When does the well e^(−r) + 4e^(−8r) first bind in the s wave? Pointwise and averaged bounds

Take H = −∇² − g v(r) (ħ = 1, mass ½) in the continuum in three dimensions, with v(r) = e^(−r) + 4e^(−8r). Bound states with ℓ = 0 appear at g = g₁, g₂, …. Write the radial function at zero energy as f/r, and bound g₁ by iterating from f₀ = 1. Compare the start 1 − e^(−3r), and the case of v multiplied by e^(−r).

Bounds are rounded outwards (lower ones down, upper ones up), and Temple's parameter ρ is rounded down. Errors and gaps come from the printed numbers.

Let h = Gf be the bounded solution of −h″ = v f with h(0) = 0. G has a positive kernel and eigenvalues 1/gⱼ, so g₁ lies between the extremes of f/Gf for any positive f (Collatz–Wielandt). Put fₙ₊₁ = Gfₙ.

v f₀ = e^(−r) + 4e^(−8r)
f₁ = 17/16 − e^(−r) − e^(−8r)/16
f₀/f₁ has its minimum 1/(17/16) = 16/17 ≈ 0.94118 at r = ∞, and diverges at r = 0. Indeed f₀ − (16/17)f₁ = z(16 + z⁷)/17 ≥ 0, with z = e^(−r).
v f₁ = 17e^(−r)/16 − e^(−2r) + 17e^(−8r)/4 − 65e^(−9r)/16 − e^(−16r)/4
f₂ = 68659/82944 − 17e^(−r)/16 + e^(−2r)/4 − 17e^(−8r)/256 + 65e^(−9r)/1296 + e^(−16r)/1024
f₁/f₂ has its minimum (17/16)/(68659/82944) = 88128/68659 ≈ 1.2836 at r = ∞, and has its maximum, from the slopes, (3/2)/(361/576) = 864/361 ≈ 2.3934 at r = 0. Then f₃ and f₄ are found in the same way, but not written out.

G is symmetric, so aᵢ₊ⱼ = ∫₀^∞ v fᵢ fⱼ dr depends only on i + j, and each aₖ/aₖ₊₁ is a Rayleigh quotient above g₁.
a₀ = 1 + 1/2 = 3/2 = 1.5
a₁ = 17/16 − 1/2 + 17/32 − 65/144 − 1/64 = 361/576 ≈ 0.6267361, a₀/a₁ = 864/361 ≈ 2.393352
a₂ = 162383/391680 ≈ 0.4145808, a₁/a₂ = 245480/162383 ≈ 1.511735
a₃ ≈ 0.2897527, a₂/a₃ ≈ 1.430809
a₄ ≈ 0.2043846, a₃/a₄ ≈ 1.417684

Temple's inequality needs a number ρ ≤ g₂. Here Tr G = ∫ r v dr = 17/16 = 1.0625, so g₁ ≤ a₁/a₂ ≤ 1.512 gives g₂ ≥ 1/(17/16 − 1/1.512) ≥ 2.49. With ρ = 2.49, g₁ ≥ (ρaₖ₊₁ − aₖ)/(ρaₖ₊₂ − aₖ₊₁) if the numerator is positive, and k = 0 gives about 0.0605729/0.405570. The row for fₙ gives the extremes of fₙ₋₁/fₙ, and then Temple's lower and Rayleigh's upper bound from the unrounded moments up to a₂ₙ, each pair with its relative gap.

iterate | least ratio | greatest | gap/g₁ | Temple | Rayleigh | gap/g₁
f₁ | 0.94 | none | open | 0.14 | 1.512 | 97%
f₂ | 1.28 | 2.40 | 79% | 1.400 | 1.4177 | 1.3%
f₃ | 1.382 | 1.512 | 9.2% | 1.41410 | 1.41475 | 0.046%
f₄ | 1.4075 | 1.431 | 1.7% | 1.414597 | 1.4146232 | 0.0019%

A validated node count gives 1.41461812 < g₁ < 1.41461813, and g₂ ≈ 6.927. Measured from the middle of that interval, the last step divided the least ratio's error by 4.6 and Rayleigh's by 26. Knowing g₂ ≥ 6.92 would raise Temple's bound at f₂ to 1.41430, and cut its error from 1.0% to 0.022%.

Starting instead from f₀ = 1 − e^(−3r):
v f₀ = e^(−r) − e^(−4r) + 4e^(−8r) − 4e^(−11r)
f₁ = 117/121 − e^(−r) + e^(−4r)/16 − e^(−8r)/16 + 4e^(−11r)/121
f₀/f₁ has its minimum 1/(117/121) = 121/117 ≈ 1.0342 at r = ∞, and has its maximum, from the slopes, 3/(39/44) = 44/13 ≈ 3.3846 at r = 0. Indeed f₀ − (121/117)f₁ = z(1 − z)(1936 + 1936z + 64z² − 57z³ − 57z⁴ − 57z⁵ − 57z⁶ + 64z⁷ + 64z⁸ + 64z⁹)/1872 ≥ 0, with z = e^(−r). Then f₂ is found in the same way, but not written out.
a₀ = 1 − 1/2 + 1/7 + 1/2 − 8/11 + 2/7 = 54/77 ≈ 0.7012987
a₁ ≈ 0.45210219, a₀/a₁ ≈ 1.551195
a₂ ≈ 0.31374253, a₁/a₂ ≈ 1.440997
So a₁/a₂ gives g₁ ≤ 1.441, an error of 1.9% instead of 6.9%, and f₁/f₂ lies between 1.322 and 1.69, a gap of 26% instead of 79%.

For v multiplied by e^(−r), from f₀ = 1:
v f₀ = e^(−2r) + 4e^(−9r)
f₁ = 97/324 − e^(−2r)/4 − 4e^(−9r)/81
f₀/f₁ has its minimum 1/(97/324) = 324/97 ≈ 3.3402 at r = ∞, and diverges at r = 0. Indeed f₀ − (324/97)f₁ = z²(81 + 16z⁷)/97 ≥ 0, with z = e^(−r).
v f₁ = 97e^(−2r)/324 − e^(−4r)/4 + 97e^(−9r)/81 − 85e^(−11r)/81 − 16e^(−18r)/81
f₂ = 1096153/16936128 − 97e^(−2r)/1296 + e^(−4r)/64 − 97e^(−9r)/6561 + 85e^(−11r)/9801 + 4e^(−18r)/6561
f₁/f₂ has its minimum (97/324)/(1096153/16936128) = 5070384/1096153 ≈ 4.6256 at r = ∞, and has its maximum, from the slopes, (17/18)/(14611/128304) = 121176/14611 ≈ 8.2935 at r = 0.
a₀ = 1/2 + 4/9 = 17/18 ≈ 0.9444444
a₁ = 97/648 − 1/16 + 97/729 − 85/891 − 8/729 = 14611/128304 ≈ 0.1138780, a₀/a₁ = 121176/14611 ≈ 8.293478
a₂ ≈ 0.0205038879, a₁/a₂ ≈ 5.553970
a₃ ≈ 0.00390497546, a₂/a₃ ≈ 5.250709
a₄ ≈ 0.000751993344, a₃/a₄ ≈ 5.192832
Tr G = 97/324 ≈ 0.299383 and g₁ ≤ a₁/a₂ ≤ 5.554 allow ρ = 8.37. Temple's quotient at f₂ is about 0.0121808/0.00238921, so the moments give 5.098 ≤ g₁ ≤ 5.193, while f₁/f₂ lies between 4.62 and 8.30. These gaps are 1.8% and 71% of the node count's g₁ ≈ 5.177.